Band minimum with Rashba spin–orbit coupling, in a hexagonal lattice with plane group p31m

A spin-½ particle in the infinite plane has H = p² + 0.3 p₁σy − 0.3 p₂σx + V, where p₁ and p₂ are the components of −i∇ along ∇x and across it (on the side of ∇y), and

V = −0.5 C₁ + 0.4 C₂ + 0.4 C₃
C₁ = cos(2x − y) + cos(x − 2y) + cos(x + y)
C₂ = sin(2x − y) − sin(x − 2y) − sin(x + y)
C₃ = sin(3x − 2y) + sin(3x − y) − sin(2x − 3y) − sin(2x + y) − sin(x − 3y) − sin(x + 2y)

The coordinates are the phases bᵢ·r of the cell's reciprocal basis, so ∇² = ∂x² + ∂x∂y + ∂y², with energies in units of ħ²b₁²/2m. Reciprocal vectors G = (h, j) have integer entries, and |G|² = h² + hj + j². Bound its least energy E₁ over all Bloch vectors.

Bounds are rounded outwards (lower ones down, upper ones up), and squared distances are rounded up. Percentages come from the printed numbers.

Term by term V ≥ −(0.5×3 + 0.4×3 + 0.4×6) = −5.1, and subdividing the cell proves V ≥ v = −2.14. First bound E₀, the least energy of p² + V, whose eigenfunction is positive and so fully symmetric.

function | t = p² | mean square
f₁ = 1 | 0 | 1
f₂ = cos(2x − y) + cos(x − 2y) + cos(x + y) | 3 | 3/2
f₃ = sin(2x − y) − sin(x − 2y) − sin(x + y) | 3 | 3/2
f₄ = sin(3x − 2y) + sin(3x − y) − sin(2x − 3y) − sin(2x + y) − sin(x − 3y) − sin(x + 2y) | 7 | 3
f₅ = cos 3x + cos 3y + cos(3x − 3y) | 9 | 3/2
f₆ = cos(4x − 2y) + cos(2x − 4y) + cos(2x + 2y) | 12 | 3/2
f₇ = sin(4x − 2y) − sin(2x − 4y) − sin(2x + 2y) | 12 | 3/2
f₈ = sin(4x − 3y) + sin(4x − y) − sin(3x − 4y) − sin(3x + y) − sin(x − 4y) − sin(x + 3y) | 13 | 3
f₉ = sin(5x − 3y) + sin(5x − 2y) − sin(3x − 5y) − sin(3x + 2y) − sin(2x − 5y) − sin(2x + 3y) | 19 | 3

C₁f₁ = f₂
C₂f₁ = f₃
C₃f₁ = f₄
Vf₁ = −0.5 f₂ + 0.4 f₃ + 0.4 f₄
C₁f₂ = (3/2) f₁ + f₂ + f₅ + (1/2) f₆
C₂f₂ = −f₃ + (1/2) f₇
C₃f₂ = −(1/2) f₄ + (1/2) f₈ + (1/2) f₉
Vf₂ = −0.75 f₁ − 0.5 f₂ − 0.4 f₃ − 0.2 f₄ − 0.5 f₅ − 0.25 f₆ + 0.2 f₇ + 0.2 f₈ + 0.2 f₉

Orthogonal to f₁ and f₂, p² + V ≥ t + v ≥ 1 − 2.14 = −1.14. So E = −1.141 is a lower bound if the Schur complement of p² + V − E on f₁ and f₂ is nonnegative. Each other function lowers that by at most the product of its couplings over t + v − E, which leaves [[a, b], [b, c]], with
a = 1.141 − 0.24/2.001 − 0.48/6.001 ≥ 0.941
c = 5.4615 − 0.24/2.001 − 0.12/6.001 − 0.375/8.001 − 0.15375/11.001 − 0.12/12.001 − 0.12/18.001 ≥ 5.244
|b| = |−0.75 + 0.24/2.001 + 0.24/6.001| ≤ 0.5901
As a > 0 and ac ≥ b², E₀ ≥ −1.141. From above, f₁ + u f₂ has energy (−1.5 u + 3.75 u²)/(1 + 1.5 u²), and u = 0.19 gives E₀ ≤ −0.141. More functions give −0.25265 ≤ E₀ ≤ −0.25264.

Without V the least energy is min [p² − 0.3 |p|] = −0.0225, so E₁ ≥ −2.1625. Multiplying the minimizing spinor plane wave by that eigenfunction gives E₁ ≤ E₀ − 0.0225 ≤ −0.2751. Completing squares, H = (p₁ + 0.15σy)² + (p₂ − 0.15σx)² − 0.045 + V. A gauge field, even a matrix one, can't bring the kinetic energy below that of the spinor's modulus, so this diamagnetic inequality gives E₁ ≥ E₀ − 0.045 ≥ −0.2977. Or give a share s of p² to the spin terms and the rest to V, and add the two parts' least energies. These rows include the best of s = 0.1, 0.2, …, 0.9:

s | spin part ≥ | lattice part ≥ | E₁ ≥
0.2 | −0.1125 | −0.3130 | −0.4255
0.4 | −0.0563 | −0.4118 | −0.4681

V's symmetries, with the spin turned to match, and time reversal leave 1/12 of the zone, a triangle with corners Γ = (0, 0), M = (1/2, 0) and K = (1/3, 1/3). Keep 374 spinor waves, and use H ≥ p² − 0.3 |p| − 2.14 on the rest, with |p| ≥ |G| − max |k|, in a Schur complement at energy 0.4, to get a lower matrix. Cut the domain into cells, and let μ be the lower matrix's least eigenvalue at k, which is at most the lowest band there. For any point c, μ − |k − c|² is concave in k, so its least value at the corners bounds the whole cell. With rounded entries, eight triangles give E₁ ≥ −0.2808:

corners | μ there | c | squared distance to c | least difference
Γ, (1/8, 0), (1/12, 1/12) | −0.2598, −0.2781, −0.2786 | (0.1, 0.05) | 0.0175, 0.0019, 0.0009 | −0.2800
(1/12, 1/12), (1/6, 1/24), (1/6, 1/6) | −0.2786, −0.2773, −0.2627 | (0.11, 0.07) | 0.0006, 0.0025, 0.0181 | −0.2808
(1/8, 0), (7/48, 1/48), (1/12, 1/12) | −0.2781, −0.2786, −0.2786 | (0.11, 0.05) | 0.0020, 0.0011, 0.0010 | −0.2801
(1/8, 0), (1/4, 0), (1/6, 1/24) | −0.2781, −0.2704, −0.2773 | (0.15, 0.01) | 0.0010, 0.0091, 0.0019 | −0.2795
(7/48, 1/48), (1/6, 1/24), (1/12, 1/12) | −0.2786, −0.2773, −0.2786 | (0.11, 0.05) | 0.0011, 0.0029, 0.0010 | −0.2802
(1/6, 1/24), (1/4, 0), (1/6, 1/6) | −0.2773, −0.2704, −0.2627 | (0.17, 0.05) | 0.0002, 0.0049, 0.0133 | −0.2775
(1/6, 1/6), M, K | −0.2627, −0.1814, −0.1534 | (0.17, 0.16) | 0.0001, 0.0817, 0.0851 | −0.2631
(1/4, 0), M, (1/6, 1/6) | −0.2704, −0.1814, −0.2627 | (0.22, 0.05) | 0.0019, 0.0669, 0.0103 | −0.2730

Ritz's value at about (0.088, 0.086), found by the bisection below, gives E₁ ≤ −0.278611. The slack is the distance to the best upper bound, as a share of E₀ − E₁ ≈ 0.0260. Now bisect the worst cell repeatedly, each half keeping its parent's bound if that is better. Here the corner values and distances aren't rounded.

method | E₁ ≥ | slack | time
diamagnetic | −0.2977 | 73% | –
sharing, s = 0.2 | −0.4255 | 565% | –
one triangle | −0.2984 | 76% | 0.1 s
eight triangles | −0.2797 | 4.2% | 1.5 s
30 triangles | −0.27883 | 0.84% | 6.9 s
120 triangles | −0.278626 | 0.058% | 29 s
500 triangles | −0.278613 | 0.0077% | 150 s

So −0.278613 ≤ E₁ ≤ −0.278611. At Γ the band is at least −0.2598, so the minimum isn't there. The spin terms gain between 1.15 and 1.16 times what they do without V. At other couplings:

spin–orbit terms times | E₀ − E₁ | without V | a near-best k
0.5 | [0.0064, 0.0065] | 0.0056 | (0.05, 0.03)
1 | [0.0259, 0.0260] | 0.0225 | (0.09, 0.09)
1.5 | [0.0587, 0.0589] | 0.0506 | (0.15, 0.11)